Casimir inequalities for a spin-(3/2, ½, ½, 3/2) Heisenberg strip with four sites, two triangles and one square per cell

Each cell n ∈ ℤ has spins aₙ, bₙ, cₙ and dₙ of lengths 3/2, ½, ½ and 3/2 (ħ = 1), and

H = Σₙ [4 (aₙ·bₙ + cₙ·dₙ + aₙ·cₙ + bₙ·dₙ + cₙ·bₙ₊₁ + dₙ·aₙ₊₁) + 3 bₙ·cₙ].

Bound the ground-state energy per cell, e, in exact rationals by adding angular momenta.

Bounds and percentage ranges are rounded outwards (lower ends down, upper ends up). The gap and percentages come from the printed bounds.

Averaged over n, let x = ⟨aₙ·bₙ + cₙ·dₙ⟩/2, y = ⟨aₙ·cₙ + bₙ·dₙ⟩/2, z = ⟨bₙ·cₙ⟩, u = ⟨cₙ·bₙ₊₁⟩ and v = ⟨dₙ·aₙ₊₁⟩, so that e = 8x + 8y + 3z + 4u + 4v. A block here is two groups of spins, with one coupling inside each and one between them. The pairs in a group of total length A add up to [A(A + 1) − Σs(s + 1)]/2, and groups of lengths A ≥ B have a scalar product in [−B(A + 1), AB]. A block's lowest level, averaged over its images under the lattice's symmetries, is a linear inequality on the means, and a linear program combines these.

Single bonds give x ≥ −5/4, y ≥ −5/4, z ≥ −3/4, u ≥ −3/4 and v ≥ −15/4, so e ≥ −10 − 10 − 9/4 − 3 − 15 = −161/4 = −40.25.

Blocks of three spins:
- b₁·(a₁ + d₁) ≥ −½×(3 + 1), so x + y ≥ −2 (the last optimum had −5/2).
- With b₁ + c₁ of length 0 or 1, 2 a₁·(b₁ + c₁) + 5 b₁·c₁ is at least 0 − 15/4 = −15/4 or −5 + 5/4 = −15/4, so 2x + 2y + 5z ≥ −15/4 (was −35/4).
- d₁·(c₁ + a₂) ≥ −3/2×(2 + 1), so x + v ≥ −9/2 (was −5).
- c₁·(a₁ + b₂) ≥ −½×(2 + 1), so y + u ≥ −3/2 (was −2).
Then e = (14/5)(x + y) + (3/5)(2x + 2y + 5z) + 4(x + v) + 4(y + u) ≥ −28/5 − 9/4 − 18 − 6 = −637/20 = −31.85. An optimal point is x = −1, y = −1, z = 1/20, u = −1/2, v = −7/2.

Blocks of four spins:
- With b₁ + c₁ of length 0 or 1, (a₁ + d₁)·(b₁ + c₁) + 4 b₁·c₁ is at least 0 − 3 = −3 or −4 + 1 = −3, so x + y + 2z ≥ −3/2 (was −19/10).
- c₁·(a₁ + d₁ + b₂) ≥ −½×(7/2 + 1), so x + y + u ≥ −9/4 (was −5/2).
- d₁·(b₁ + c₁ + a₂) ≥ −3/2×(5/2 + 1), so x + y + v ≥ −21/4 (was −11/2).
Then e = (3/2)(x + y + 2z) + (5/2)(x + y + u) + (5/2)(x + y + v) + (3/2)(x + v) + (3/2)(y + u) ≥ −9/4 − 45/8 − 105/8 − 27/4 − 9/4 = −30. An optimal point is x = −3/4, y = −3/4, z = 0, u = −3/4, v = −15/4. Such blocks of five or six gain nothing in x, y, z, u and v alone.

Bring in the uncoupled p = ⟨cₙ·aₙ₊₁ + dₙ·bₙ₊₁⟩/2 and q = ⟨bₙ·aₙ₊₁ + dₙ·cₙ₊₁⟩/2, which must cancel in the end:
- With b₁ + c₁ + a₂ of length ½, 3/2 or 5/2, 5 d₁·(b₁ + c₁ + a₂) + 3 (b₁·c₁ + b₁·a₂ + c₁·a₂) is at least −25/4 − 27/4 = −13, −75/4 − 9/4 = −21 or −105/4 + 21/4 = −21, so 5x + 5y + 3z + 5v + 3p + 3q ≥ −21.
- With b₁ + c₁ of length 0 or 1, −2 a₂·(b₁ + c₁) + 3 b₁·c₁ is at least 0 − 9/4 = −9/4 or −3 + 3/4 = −9/4, so 3z − 2p − 2q ≥ −9/4.
Then e = (2/5)(5x + 5y + 3z + 5v + 3p + 3q) + 4(x + y + u) + 2(x + y + v) + (3/5)(3z − 2p − 2q) ≥ −42/5 − 9 − 21/2 − 27/20 = −117/4 = −29.25. An optimal point is x = −3/4, y = −3/4, z = 1/4, u = −3/4, v = −15/4, p = 3/4, q = 3/4.

All two-group blocks of up to six among seven consecutive spins (ordered a₁, b₁, c₁, d₁, a₂, …), with 15 unknowns, stay at −117/4. The uncoupled p and q were picked with hindsight, by trying subsets of the means in this program's certificate.

From above, take products of blocks in which two groups at full length are coupled to their least total spin. The projection theorem gives the moments, and a bond between blocks has their product. Periods of 1 and 2 cells were searched.
- Single spins, repeated every two cells: point a₁, d₁, b₂, c₂ up and b₁, c₁, a₂, d₂ down. Then x = −3/4, y = −3/4, z = 1/4, u = −1/4 and v = −9/4, so e ≤ −85/4 = −21.25.
- Pairs: nothing lower was found.
- Up to four spins, repeated every cell: couple c₁ + a₂ (spin 2) with d₁ + b₂ (spin 2) to a singlet, so that, for example, ⟨c₁·b₂⟩ = −3/8, ⟨d₁·a₂⟩ = −27/8 and ⟨c₁·d₁⟩ = −9/8. Then x = −9/8, y = 0, z = 0, u = −3/8 and v = −27/8, so e ≤ −24.

Numerically, weighted clusters of 9 spins certify e ≥ −28.003 (0.3 s for the best cluster tried), and a matrix-product state of bond dimension 32 certifies e ≤ −27.387 (2 s). The gap between the rational bounds −117/4 and −24 is 5.25, about 19% of |e| ≈ 27.387. By the numerical bounds, the rational lower bound's own error is 23 to 36% of that gap.

The matrix-product state has x = −0.9425, y = −0.8655, z = 0.2400, u = −0.2709, v = −3.1401, p = 0.6767 and q = 0.6084 (uncertified). Its excess over −117/4, which includes its own error, is the sum of each inequality's slack times its multiplier:

inequality | slack | multiplier | product
5x + 5y + 3z + 5v + 3p + 3q ≥ −21 | 0.8348 | 2/5 | 0.3339
x + y + u ≥ −9/4 | 0.1711 | 4 | 0.6844
x + y + v ≥ −21/4 | 0.3019 | 2 | 0.6038
3z − 2p − 2q ≥ −9/4 | 0.3998 | 3/5 | 0.2399

These products, from the rounded means, add up to 1.8620.

With coupling J on the x, y, u and v bonds, e = 2Jx + 2Jy + 3z + Ju + Jv. Keep to coupled pairs. Other blocks then matter too:
- c₁·(b₁ + b₂) ≥ −½×(1 + 1), so z + u ≥ −1.

J | optimal x, y, z, u, v | e ≥
0 to 3/5 | −3/4, 3/4, −3/4, −1/4, −15/4 | −9/4 − 4J
3/5 to 3/4 | −3/4, −1/4, −1/4, −3/4, −15/4 | −3/4 − (13/2)J
3/4 to 12 | −3/4, −3/4, 0, −3/4, −15/4 | −(15/2)J